A bulk donor with Rashba coupling

In effective atomic units, H = ½p² + 0.6(σ_xp_y − σ_yp_x) − 1/r, with Pauli matrices σ. Enclose E, the second level with J_z = L_z + σ_z/2 = 1/2 and even parity in z, in the 3D continuum.

Bounds are rounded outwards (lower ones down, upper ones up). Gaps and percentages come from the printed numbers.

Without the attraction, H₀ has the lowest band ½p² − √((0.6p_y)² + (0.6p_x)²). Its minimum is at |p| = 0.6, where the energy is E₀ = −0.6²/2 = −0.18.

Giving 0.225p² to the attraction puts its second level in this sector, n = 2, at −0.125/0.45. Then the band of H₀ − 0.225p² starts at −0.6²/1.1 = −18/55. Together, E ≥ −0.6051.

To prove E ≥ ε, show that H − ε has at most one negative eigenvalue. For a share t of the kinetic energy, write H − ε = [t(p² + λ²)/2 − 1/r] + W. The bracket is diagonal in the Sturmians, which are Coulomb functions with the common exponent λ and ⟨1/r⟩ = 1. Its entries are tλn − 1, with n = radial nodes + ℓ + 1, so only the first few are negative. If W ≥ 0, then W ≥ WP(PWP)⁻¹PW for any projector P (Aronszajn), and with P on a few Sturmians that leaves a finite matrix.

Now P takes all Sturmians with n ≤ N. The upper bound is Rayleigh–Ritz's in the same shells, with its own λ, and both are checked in interval arithmetic.
N | functions | λ | t | lower | upper | gap/binding | seconds, given λ
2 | 3 | 1 | 0.39 | −0.50 | −0.12 | 2.2 | 0.008
3 | 6 | 0.9 | 0.35 | −0.419 | −0.298 | 0.69 | 0.008
5 | 15 | 0.9 | 0.28 | −0.3641 | −0.3488 | 0.087 | 0.008
7 | 28 | 0.8 | 0.3 | −0.35599 | −0.35470 | 0.0074 | 0.01
10 | 55 | 0.8 | 0.3 | −0.3553090 | −0.355288 | 1.2e-4 | 0.01
14 | 105 | 0.8 | 0.3 | −0.355299867 | −0.355299810 | 3.3e-7 | 0.02
The binding energy obeys 0.175299810 ≤ E₀ − E ≤ 0.175299867, and relative gaps use its lower end. The earlier lower bound falls short of the best upper one by 142% (shared kinetic energy).

Keeping only the lowest angular momenta, at N = 10 and the same λ, with t searched afresh:
max ℓ | its weight in ψ at N = 14 (uncertified) | lower | upper
0 | 0.4619 | −0.50 | −0.12
1 | 0.4130 | −0.412 | −0.324
2 | 0.0867 | −0.375 | −0.3455
3 | 0.0298 | −0.3601 | −0.3531
4 | 0.0063 | −0.3565 | −0.35469

The best Ritz function's moments (uncertified) are ⟨1/r⟩ ≈ 0.311, ⟨r⟩ ≈ 4.32, ⟨σ_xp_y − σ_yp_x⟩ ≈ −0.666 and ⟨σ_z⟩ ≈ 0.111.

Other levels, bounded the same way:
sector | level | lower | upper | level − E ≥ | ≤
J_z = 3/2, even in z | 1 | −0.44428 | −0.44425 | −0.08899 | −0.08895
J_z = 5/2, even in z | 1 | −0.35265 | −0.35264 | 0.00264 | 0.00266
J_z = 1/2, odd in z | 1 | −0.35530 | −0.35529 | −0.00001 | 0.00001
J_z = 1/2, even in z | 1 | −0.79632 | −0.79631 | −0.44103 | −0.44101

Varying a factor on the coupling:
factor | E₀ | binding at least | at most
0.3 | −0.0162 | 0.13713 | 0.13714
0.7 | −0.0882 | 0.16139 | 0.16140
1 | −0.18 | 0.17529 | 0.17530
1.4 | −0.3528 | 0.18838 | 0.18839